Zero-point isotope shift between ¹⁰B³⁵Cl and ¹¹B³⁵Cl

The ¹Σ⁺ state of ¹⁰B³⁵Cl, not rotating, is modelled in cm⁻¹ on the whole line by

H = −5.54409 d²/dx² + V, V = 34320y² − 2700y³ + 3900y⁴ − 700y⁵, y = 1 − e⁻ˣ < 1.

Here x = 1.6(r − 1.725) for a bond length r in Å, and the reduced mass 7.78406 u gives the kinetic coefficient K = 5.54409. V was fitted to CCSD(T)/def2-TZVPP energies from 1.49 to 2.15 Å (rms error 10 cm⁻¹ about its unrounded minimum) and made to keep a single well outside that range; the rounded numbers define H.

For ¹¹B³⁵Cl (reduced mass 8.37317 u) V is the same and K = 5.15403. With E(K) the lowest eigenvalue, bound Δ = E(5.54409) − E(5.15403), and the rms spread of r in ¹⁰B³⁵Cl. All claims are about this model, not about experiment.

Bounds, including derived ones and any figure marked "at least", are rounded outwards (lower ones down, upper ones up). Percentages of Δ come from the printed bounds, and ⟨V⟩ is the printed upper bound less the kinetic energy.

Sturm's theorem gives V ≥ 33818y², a Morse curve, so at each K used below

E(K) ≥ √(33818K) − K/4.

This is 431.61 for ¹⁰B³⁵Cl and 416.20 for ¹¹B³⁵Cl. The state exp(−px − be⁻ˣ) has kinetic energy Kp/2. For ¹⁰B³⁵Cl, p = 78.34 and b = 78.9 give 217.1620 and ⟨V⟩ ≈ 217.9967, so E ≤ 435.1587, with energy variance 13.71. For ¹¹B³⁵Cl, p = 81.24 and b = 81.8 give 209.3567 and ⟨V⟩ ≈ 210.2509, so E ≤ 419.6076, with energy variance 12.25. From V ≥ 33900(y − 0.0005)² − 1, the next levels are at least 1286.4 and 1240.7. Temple's inequality subtracts 13.71/851.24 and 12.25/821.09, leaving the lower bounds 435.1425 and 419.5926.

Subtracting gives 12.0 ≤ Δ ≤ 19.0 with the Morse bound. But H is linear in K, so E(K) is concave, and the slope Δ/0.39006 lies between those of chords reaching a distance h further out on either side, to fictitious masses. Errors in E are then multiplied by 0.39006/h, while curvature costs more as h grows. With h = 0.8, the Morse formula gives E(6.34409) ≥ 461.6 and E(4.35403) ≥ 382.63, so

(461.6 − 435.1587)/0.8 ≤ Δ/0.39006 ≤ (419.6076 − 382.63)/0.8, or 12.8 ≤ Δ ≤ 18.1.

The table repeats this with three grades of bound on E, each also calculated at the fictitious masses. The last multiplies the trial state by a sextic in y (5 ms per mass), which gives [435.1537338, 435.1537339] and [419.6030869, 419.6030870] for the two real ones.

Δ from | Morse | Temple | Temple, 7 functions
subtraction | [12.0, 19.0] | [15.534, 15.567] | [15.5506468, 15.5506470]
h = 3 | [13.0, 19.6] | [13.6, 19.3] | [13.6, 19.3]
h = 0.8 | [12.8, 18.1] | [14.7, 16.6] | [14.7, 16.6]
h = 0.2 | [8, 23] | [15.10, 16.03] | [15.13, 16.00]
h = 0.05 | [−13, 43] | [15.10, 16.00] | [15.23, 15.88]
h = 0.01 | [−124, 149] | [14.6, 16.5] | [15.26, 15.85]

With the Morse bound, chords at h = 0.8 narrow the width from 45% of Δ to 34%. With Temple's, subtraction (0.21% of Δ) beats the best chords (5.8%, at h = 0.05). With 7 functions, subtraction (1.3×10⁻⁶% of Δ) beats the best chords (3.8%, at h = 0.01). The table's best ends give 15.5506468 ≤ Δ ≤ 15.5506470 cm⁻¹. The harmonic rule √34320·(√5.54409 − √5.15403) = 15.6246 is too high by at least 0.073; less the Morse term 0.39006/4 it is 15.5271, too low by at least 0.023.

The slope dE/dK is ⟨−d²/dx²⟩. Chords to K = 5.54409 ± 0.006, with 11 functions, put it between 39.1392 and 39.1606, so Heisenberg's inequality gives Var x ≥ 1/(4·39.1606). In the other direction, the sum rule Σₙ(Eₙ − E₀)|x₀ₙ|² = 5.54409 gives Var x ≤ 5.54409/(E₁ − E₀). From V ≥ 33900(y − 0.0006)² − 1, E₂ ≥ 2130, and Lehmann's method with 10 functions proves E₁ − E₀ ≥ 861.753. Dividing by the scale 1.6 Å⁻¹, the rms spread of r in ¹⁰B³⁵Cl lies in [4.993, 5.014] pm. A grid solution has 5.004 pm, with 0.74% of the sum rule beyond n = 1 (both uncertified). The harmonic value 4.9824 pm is too low by at least 0.010 pm.

Gaps and ratios use the printed bounds unless stated. Intermediate decimals and uncertified values are each rounded from full precision.